The lowest ¹S level of Be²⁺, with all forces screened at κ = 3

Two electrons move in continuous space around a fixed nucleus of charge 4. In atomic units,
H = p₁²/2 + p₂²/2 − 4exp(−3r₁)/r₁ − 4exp(−3r₂)/r₂ + exp(−3r₁₂)/r₁₂.
The ¹S sector has L = 0, even parity and symmetry in the positions of 1 and 2. Its continuum starts at E∞, the screened 1s energy of Be³⁺. Enclose its lowest level E₁, relative to the binding energy B₁ = E∞ − E₁, taking the bound on E₂ from a homotopy.

Bounds and the final range are rounded outwards (lower ends down, upper ends up). Gaps and shortfalls come from the printed numbers, unless stated otherwise.

The start. Dropping exp(−3r₁₂)/r₁₂ leaves H(0), two electrons in −4exp(−3r)/r. Counting nodes in interval arithmetic gives −0.9184143 ≤ E∞ ≤ −0.9184142. Every other orbital lies above −0.020, and twice that exceeds E∞, so below E∞ one electron stays in 1s. Screening raises a level by between 0 and 12:
orbital | Coulomb | screened ≥ | Coulomb + 12
1s | −8.0000 | −0.9185 | 4.0000
There is no 2s level below −0.02.
Adding E∞, the lowest ¹S levels of H(0) are at least −1.8370 (1s²) and −0.9385 (all the rest).

The homotopy. H(t) = H(0) + t exp(−3r₁₂)/r₁₂ increases with t, so E₂ ≥ −0.9385, which is H(0)'s bound, holds at t = 1 too, with no intermediate step.

Temple and Lehmann. Take the bound on E₂ as ρ = −0.9385. No level lies between E₁ and ρ, so (H − E₁)(H + 0.9385) ≥ 0. Any ψ with ⟨H⟩ < −0.9385 and variance σ² then gives E₁ ≥ ⟨H⟩ − σ²/(−0.9385 − ⟨H⟩). Temple's bound uses the lowest Rayleigh–Ritz function, and Lehmann's the function that maximizes the right-hand side, among
ψ = P(Ω) exp(−4r₁ − 2r₂) + P(Ω − 2) exp(−8.8r₁ − 8.8r₂) + (1 ↔ 2),
where each P(n) is any polynomial of degree n in r₁, r₂, r₁₂ (absent for n < 0). The table gives the Ritz upper bound, that function's variance, the two lower bounds, and the gap from Lehmann to Ritz.
Ω | terms | Ritz | σ² | Temple | Lehmann | gap/B₁ | seconds
0 | 1 | −1.268 | 4.19 | −14 | −14 | 23 | 0.03
1 | 4 | −1.347 | 5.10 | −14 | −8.9 | 14 | 0.04
2 | 11 | −1.454 | 0.341 | −2.12 | −1.65 | 0.36 | 0.1
3 | 23 | −1.462 | 0.145 | −1.74 | −1.524 | 0.11 | 0.2
4 | 42 | −1.4644 | 0.0217 | −1.506 | −1.4715 | 0.013 | 0.5
5 | 69 | −1.4647 | 0.00486 | −1.4740 | −1.4660 | 0.0024 | 1
6 | 106 | −1.46478 | 6.60e-4 | −1.4661 | −1.46494 | 2.9e-4 | 3
7 | 154 | −1.464787 | 1.26e-4 | −1.46503 | −1.464815 | 5.1e-5 | 5
At Ω = 2, by the unrounded values, Lehmann gives up about 0.0079 in ⟨H⟩ to cut σ² from 0.341 to 0.101. Interval arithmetic certifies −1.464815 ≤ E₁ ≤ −1.464787, and the upper bound gives the scale B₁ ≈ 0.5464.

A certificate of 8 terms:
ψ = (1 − 0.79r₁ + 1.1r₁² + 0.76r₁r₁₂ − 0.47r₁r₁₂² + 0.12r₁r₁₂³) exp(−4r₁ − 2r₂) + (0.2 + 8.6r₂r₁₂) exp(−8.8r₁ − 8.8r₂) + (1 ↔ 2)
has ⟨H⟩ ≈ −1.429 and σ² ≈ 0.120. Subtracting 0.120/0.4905 gives E₁ ≥ −1.68, which is 0.39 B₁ short of the upper bound. Refitting without each term in turn, with unrounded coefficients, multiplies the shortfall by ∞, 10, 11, 3.8, 1.9, 1.5, 2.2, 2.8, where ∞ means no bound.

What mattered for E₁. With the space at Ω = 6 restricted in one way at a time, the unrounded bounds lie this far from the unrounded Ritz value at Ω = 7, in units of B₁:
restriction | terms | Ritz above | Lehmann below
full space | 106 | 1.3e-5 | 2.8e-4
without exp(−8.8r₁ − 8.8r₂) | 84 | 4.2e-5 | 0.0049
no r₁₂ in P | 37 | 0.015 | 1.7
even powers of r₁₂ in P | 64 | 0.0024 | 0.99
P linear in r₁₂ | 64 | 0.0012 | 0.22
P quadratic in r₁₂ | 83 | 1.1e-4 | 0.021

What follows. One unit of energy is about 27.211 eV, and the approximate values come from the lower ends. The last 2 columns show how far each lower bound falls short of the best upper one, divided by that level's scale.
k | Bₖ | ≈ Bₖ in eV | H(0) | Lehmann
1 | 0.546372 to 0.546401 | 14.9 | 0.68 | 5.1e-5
Any second ¹S level is bound by at most 0.021.